Glauber dynamics of the Ising model with mixed couplings on the martini lattice

Every site of the martini lattice, a honeycomb with every second site replaced by a triangle (each triangle site has 2 triangle bonds and 1 linking bond; each lone site has 3 linking bonds) has a spin + or −. A configuration's weight has a factor 4 per triangle bond with equal spins and 4/5 per linking bond with equal spins. At rate 1 each site is redrawn given the rest. Bound the generator's least nonzero decay rate Δ, for all large periodic systems whose sides are multiples of 6 cells.

All bounds and ranges are rounded outwards (lower limits down, upper ones up). The percentage width comes from the printed bounds.

Dobrushin's bound. A one-site difference between two coupled copies heals at rate 1. It spreads to a neighbour no faster than its influence, the total variation by which it changes that neighbour's law. So Δ ≥ 1 − Σ influence. Throughout, outside neighbours are treated as independent, even if shared or adjacent, which only adds cases. A site's law, as one neighbour (the partner) changes, with one row for each value of its odds:
other neighbours | odds +:− without the partner | P(+) if the partner is +, − | influence
triangle site, triangle bond:
triangle +, linking + | 16:5 | 64/69, 4/9 | 100/207
triangle +, linking − | 5:1 | 20/21, 5/9 | 25/63
triangle −, linking + | 1:5 | 4/9, 1/21 | 25/63
triangle −, linking − | 5:16 | 5/9, 5/69 | 100/207
triangle site, linking bond:
triangle ++ | 16:1 | 64/69, 20/21 | 4/161
triangle +− | 1:1 | 4/9, 5/9 | 1/9
triangle −− | 1:16 | 1/21, 5/69 | 4/161
lone site, linking bond:
linking ++ | 16:25 | 64/189, 4/9 | 20/189
linking +− | 1:1 | 4/9, 5/9 | 1/9
linking −− | 25:16 | 5/9, 125/189 | 20/189
Here weighting triangle and lone sites 3:1 multiplies each term by the neighbour's weight over the site's, and 1 − max(2·100/207 + (1/3)·1/9, 9·1/9) is −2/621, so it fails.

Pairs. Minus the generator is a sum H of projectors hₓ = 1 − (conditional average over site x), which commute unless adjacent, so H² ≥ H + Σ{h,h′} over bonds. Also {h,h′} ≥ −c(th + h′/t) for any t > 0, with c the two sites' maximal correlation given the rest. The largest distinct values:
bond | their odds without each other | joint weights | c²
triangle | 16:5, 16:5 | [[256,20], [20,25]] | 6000²/(276·45·276·45) = 10000/42849
linking | 1:1, 1:1 | [[4,5], [5,4]] | 9²/(9·9·9·9) = 1/81
So the largest c on each bond equals the largest influence, and this gains nothing on Dobrushin.

The coefficient of h may depend on the other sites, which h leaves alone. An exact check shows {h,h′} + ah + a′h′ ≥ 0 with these a, listed by the site's odds without its partner, for partner +, −:
triangle site, triangle bond: 16:5 → 0.484, 0.484; 5:1 → 0.398, 0.397; 5:16 → 0.484, 0.484; 1:5 → 0.397, 0.398
lone site, linking bond: 16:25 → 0.307, 0.292; 1:1 → 0.314, 0.314; 25:16 → 0.292, 0.307
triangle site, linking bond: 16:1 → −0.047, 0.124; 1:1 → 0.04, 0.04; 1:16 → 0.124, −0.047
Over its bonds, a site's a add up, for example, to 2·0.484 − 0.047 = 0.921 amid triangle ++, linking + (triangle); 0.484 + 0.397 + 0.04 = 0.921 amid triangle +−, linking + (triangle); 2·0.398 + 0.124 = 0.92 amid triangle ++, linking − (triangle); 0.397 + 0.484 + 0.04 = 0.921 amid triangle +−, linking − (triangle); 2·0.398 + 0.124 = 0.92 amid triangle −−, linking + (triangle); 2·0.484 − 0.047 = 0.921 amid triangle −−, linking − (triangle); 0.292 + 2·0.314 = 0.92 amid linking ++− (lone). The largest possible sum is 0.921, so Δ ≥ 0.079.

Clusters. A semidefinite program shares the products in H² among the bonds and the connected sets of k sites, so that each set's Σb{h,h′} + Σah is ≥ 0 for every boundary. Then Δ ≥ 1 − Σa, summed over the sets that contain a site.
k | shapes | boundary cases | Δ ≥ (each a constant) | Δ ≥ (each a depends on the neighbours) | unknowns in the latter | seconds
2 | 2 | 19 | fails (≈ −0.0031) | 0.0808 | 20 | 0.01
3 | 3 | 59 | 0.0894 | 0.105 | 66 | 0.06
4 | 4 | 107 | 0.107 | 0.107 | 110 | 0.5
5 | 5 | 241 | 0.107 | 0.107 | 190 | 8
Without the positive products of non-neighbours, k = 5 gives 0.104.

Upper bound. Δ ≤ ⟨H²⟩/⟨H⟩ for any test function. Take Σεₓuₓ, with u = 1, −1 on +, − and ε changing sign across linking bonds only, of size 4:1 on triangle and lone sites. With dₓ = hₓuₓ, the ratio is 1 + 2Σ_bonds Re(ε*ε′)⟨dd′⟩/Σ_sites |ε|²⟨d²⟩. Each average lies between its extremes over all boundary conditions of a surrounding patch:
patch | ⟨d²⟩ triangle | ⟨d²⟩ lone | ⟨dd′⟩ triangle | ⟨dd′⟩ linking | Δ ≤
6 sites (0.02 s) | 0.299 to 0.303 | 0.938 to 0.983 | −0.134 to −0.131 | 0.0316 to 0.0336 | 0.142
10 sites (0.03 s) | 0.301 to 0.3019 | 0.961 to 0.965 | −0.1324 to −0.1319 | 0.0325 to 0.0329 | 0.131
14 sites (0.04 s) | 0.3014 to 0.3017 | 0.9634 to 0.9642 | −0.1324 to −0.1321 | 0.03265 to 0.03274 | 0.129
20 sites (0.6 s) | 0.3014 to 0.3017 | 0.9637 to 0.9639 | −0.13226 to −0.13218 | 0.03268 to 0.03271 | 0.128
Per cell, the last is 1 + (−96·0.13218 − 24·0.03268)/(48·0.3017 + 0.9639). So 0.107 ≤ Δ ≤ 0.128, a width of 16% of the upper bound.